Chiral XY chain in the potential 0.6(1 − cos x) + 0.1(1 − cos 2x)

An infinite classical chain has planar spins at angles xᵢ, and H = Σ [W(xᵢ₊₁ − xᵢ) + V(xᵢ)], with W(d) = 1 − cos(d − a) and V(x) = 0.6(1 − cos x) + 0.1(1 − cos 2x). Bound the least energy per site, E₀, over all configurations and mean twists, for a = 45°, 65°, 90°, 120°, 130° and 155°.

Bounds are rounded outwards (lower ones down, upper ones up). Gaps come from the printed bounds.

Give the link from x to y the energy W(y − x) + (V(x) + V(y))/2 + u(y) − u(x). For any bounded u the last two terms telescope, so the cheapest link bounds E₀ from below. The symmetry (x, y) → (−y, −x) allows an odd u, so take u = Σ bₘ sin mx, with m = 1 to n. A linear program chooses the bₘ, and interval arithmetic on a refined grid, with a bound on the curvature between its points, proves each minimum. By periodicity only |y − x − a| ≤ π matters.

For a = 45°, the trial state, from a search of periodic ones, has every x = 0°. It gives E₀ ≤ 0.29290, while states with mean steps of 51.4° and 60° lie 95% and 114% higher (such comparisons use unrounded energies, and omit rivals with periods over 7 sites, which can lie closer or slightly lower). With u = 0 a cheapest link runs from about −18° to 18°, and changes sin x by 0.62, which a chain cannot do on average. Percentages are relative to the upper bound.

n | bₘ | lower bound | gap
0 | – | 0.0607 | 79%
1 | 0.7 | 0.29286 | 0.014%

For a = 65°, the trial state has every x = 0°. It gives E₀ ≤ 0.57739, while states with mean steps of 51.4° and 60° lie 2.6% and 4.2% higher. With u = 0 a cheapest link runs from about −26° to 26°, and changes sin x by 0.88.

n | bₘ | lower bound | gap
0 | – | 0.124 | 79%
1 | 0.52 | 0.4808 | 17%
2 | 0.53, 0.08 | 0.5452 | 5.6%
3 | 0.5455, 0.0866, 0.0337 | 0.57186 | 0.96%
5 | not listed | 0.57737 | 0.0035%

For a = 90°, the trial state takes x = 0°, 69.7°, 180°, 290.3° and repeats 360° further on, a mean step of 90°. It gives E₀ ≤ 0.64600, while states with mean steps of 72° and 102.9° lie 3.8% and 5.6% higher. With u = 0 a cheapest link runs from about −37° to 37°, and changes sin x by 1.2.

n | bₘ | lower bound | gap
0 | – | 0.231 | 64%
1 | 0.33 | 0.5940 | 8.0%
2 | 0.317, 0.026 | 0.6256 | 3.2%
3 | 0.3134, 0.0213, 0.0155 | 0.64515 | 0.13%

For a = 120°, the trial state takes x = 47.5°, 180°, 312.5° and repeats 360° further on, a mean step of 120°. It gives E₀ ≤ 0.64928, while states with mean steps of 102.9° and 144° lie 7.8% and 16% higher. With u = 0 a cheapest link runs from about −50° to 50°, and changes sin x by 1.5.

n | bₘ | lower bound | gap
0 | – | 0.391 | 40%
1 | 0.1682 | 0.64495 | 0.67%
2 | 0.1827, −0.0086 | 0.64903 | 0.039%

For a = 130°, the trial state takes x = −47°, 47°, 180° and repeats 360° further on, a mean step of 120°. It gives E₀ ≤ 0.66310, while states with mean steps of 144° and 154.3° lie 5.0% and 14% higher. With u = 0 a cheapest link runs from about −55° to 55°, and changes sin x by 1.6.

n | bₘ | lower bound | gap
0 | – | 0.450 | 32%
1 | 0.13 | 0.6328 | 4.6%
2 | 0.148, −0.020 | 0.6504 | 1.9%
3 | 0.1579, −0.0187, −0.0145 | 0.65569 | 1.1%
5 | not listed | 0.66289 | 0.032%

For a = 155°, the trial state takes x = 14.8°, 180°, 345.2°, 496°, 659.2°, 780.8°, 944° and repeats 1080° further on, a mean step of 154.3°. It gives E₀ ≤ 0.66630, while states with mean steps of 144° and 180° lie 2.6% and 4.1% higher. With u = 0 a cheapest link runs from about −136° to 12°, and changes sin x by 0.90.

n | bₘ | lower bound | gap
0 | – | 0.5822 | 13%
1 | 0.06 | 0.6085 | 8.7%
2 | 0.070, −0.058 | 0.6415 | 3.7%
3 | 0.0863, −0.0708, −0.0148 | 0.6549 | 1.7%
5 | not listed | 0.66542 | 0.13%

The lower bounds took 4 s.